16 strictly correlated electrons in a dome-shaped cloud with a dome-shaped core

In continuous three-dimensional space, 16 electrons have a density ρ that is the sum of a part ∝ √(1 − r²/4) for r < 2, holding 4, and a part ∝ (1 − r²/36)^(3/2) for r < 6, holding 12. Pairs at distance d repel with w = 1/d. V is the least mean repulsion of any plan, a joint distribution of the 16 positions with density ρ.

Bounds on V are rounded outwards (lower ones down, upper ones up), and percentages come from the printed numbers unless stated otherwise. Each ⟨1/r⟩_k is rounded up.

A simple plan puts electron k in the k-th concentric shell of unit charge, in a random direction. By Newton's theorem it sees the inner ones as central charges, so V ≤ Σ(k − 1)⟨1/r⟩_k ≤ 1·0.863 + 2·0.711 + 3·0.621 + 4·0.555 + 5·0.483 + 6·0.402 + 7·0.353 + 8·0.319 + 9·0.292 + 10·0.271 + 11·0.253 + 12·0.237 + 13·0.222 + 14·0.207 + 15·0.188 ≤ 35.8.

Upper bounds. The mean number N(r) within r is 1, 2, … at r = 1.01, 1.30, 1.52, 1.71, 1.90, 2.30, 2.68, 3.00, 3.29, 3.56, 3.83, 4.09, 4.37, 4.68, 5.05. Cut ρ into 1600 thin shells of equal weight, deal them into 100 equally likely configurations, optimize each one's angles and rotate it at random. Placing electrons at N(r) = t, 1 + t, 2 + t, … for 0 < t < 1 gives V ≤ 31.327, the zigzag t, 2 − t, 2 + t, 4 − t, 4 + t, … gives 31.287, and annealing the deal gives 31.277 (7 s).

Lower bounds. Suppose w ≥ g = u(r) + u(r′) + Σ_{l≤L} K_l(r, r′) P_l(cos θ) at all radii and mutual angles θ, where each kernel K_l is positive semidefinite. Summed over all pairs and self-pairs, its term is a sum of squared multipole moments, which average at least those of ρ (zero for l > 0). So V ≥ 15∫ρu + ½∬ρρK₀ − ½Σ∫ρK_l(r, r). A semidefinite program finds g in 20 radial splines, and interval arithmetic checks it everywhere, lowering it slightly where needed. Gaps to the best plan are relative to its repulsion:
L | unknowns | V ≥ | gap | time | g at r = r′ = 3
0 | 210 | 22.949 | 27% | 4 s | 0.167
1 | 420 | 29.558 | 5.5% | 5 s | 0.235 + 0.101 cos θ
2 | 630 | 30.767 | 1.6% | 8 s | 0.256 + 0.132 cos θ + 0.043 P₂
3 | 840 | 31.179 | 0.31% | 9 s | 0.270 + 0.160 cos θ + 0.074 P₂ + 0.025 P₃
4 | 1050 | 31.225 | 0.17% | 10 s | 0.275 + 0.170 cos θ + 0.088 P₂ + 0.035 P₃ + 0.008 P₄
6 | 1470 | 31.226 | 0.16% | 17 s | 0.275 + 0.170 cos θ + 0.087 P₂ + 0.035 P₃ + 0.008 P₄
Terms of g under 0.0005 in size are left out.

So 31.226 ≤ V ≤ 31.277. What follows is uncertified. In the best plan, multipole fluctuations account for 5% of the unrounded gap (l = 2), 5% (l = 3) and 8% (l = 4). The rest is any other l, w − g on the plan's pairs, and discretization.

The bound's derivative approximates the Kantorovich potential v = δV/δρ; a trap −v would balance the repulsion. The last three columns are averages over the best plan, for an electron at r and for the count within r:
r | N(r) | ρ | v − v(5.5) | r² × outward force | distance to nearest neighbour | count's variance
0.58 | 0.20 | 0.24 | 3.48 | 0.18 | 1.7 | 0.2
0.85 | 0.61 | 0.23 | 3.31 | 0.52 | 1.8 | 0.2
1.4 | 2.44 | 0.19 | 2.85 | 1.78 | 1.8 | 1.2
1.7 | 3.96 | 0.15 | 2.57 | 2.72 | 1.9 | 0.3
2.1 | 5.56 | 0.037 | 2.19 | 4.06 | 2.1 | 0.4
2.7 | 7.06 | 0.032 | 1.67 | 6.08 | 2.4 | 0.7
3.2 | 8.68 | 0.027 | 1.28 | 7.61 | 2.6 | 0.5
3.7 | 10.52 | 0.022 | 0.931 | 8.94 | 2.9 | 0.4
4.1 | 12.03 | 0.018 | 0.684 | 9.84 | 3.2 | 0.9
4.6 | 13.76 | 0.012 | 0.409 | 10.86 | 3.5 | 0.3
5.2 | 15.32 | 0.0056 | 0.126 | 11.74 | 4.1 | 0.2
5.5 | 15.77 | 0.0029 | 0 | 12.17 | 4.1 | 0.2

How closely the rounded series for g follow w at r = r′ = 3:
θ | w | L = 1 | L = 2 | L = 4 | L = 6
15° | 1.277 | 0.333 | 0.422 | 0.552 | 0.551
30° | 0.644 | 0.322 | 0.397 | 0.489 | 0.488
45° | 0.436 | 0.306 | 0.360 | 0.408 | 0.408
60° | 0.333 | 0.286 | 0.317 | 0.331 | 0.332
75° | 0.274 | 0.261 | 0.273 | 0.273 | 0.273
90° | 0.236 | 0.235 | 0.235 | 0.234 | 0.235
105° | 0.210 | 0.209 | 0.205 | 0.209 | 0.209
120° | 0.192 | 0.185 | 0.185 | 0.192 | 0.192
150° | 0.173 | 0.148 | 0.169 | 0.172 | 0.171
180° | 0.167 | 0.134 | 0.167 | 0.166 | 0.165

Each program's dual is a relaxed pair distribution. In any plan 16 + 2⟨Σ_{i<j} P_l(cos θ)⟩ is a mean square, but these distributions need to keep it nonnegative only for l ≤ L:
l | L = 1 | L = 2 | L = 4 | L = 6 | plan
1 | 0.1 | 0.04 | 0.1 | 0.1 | 0.1
2 | −99 | 1.0 | 0.2 | 0.2 | 0.3
3 | 38 | −92 | 3 | 3 | 4
4 | 96 | 101 | 6 | 6 | 4
5 | −10 | 5 | 9 | 10 | 11
6 | −42 | 71 | 57 | 57 | 43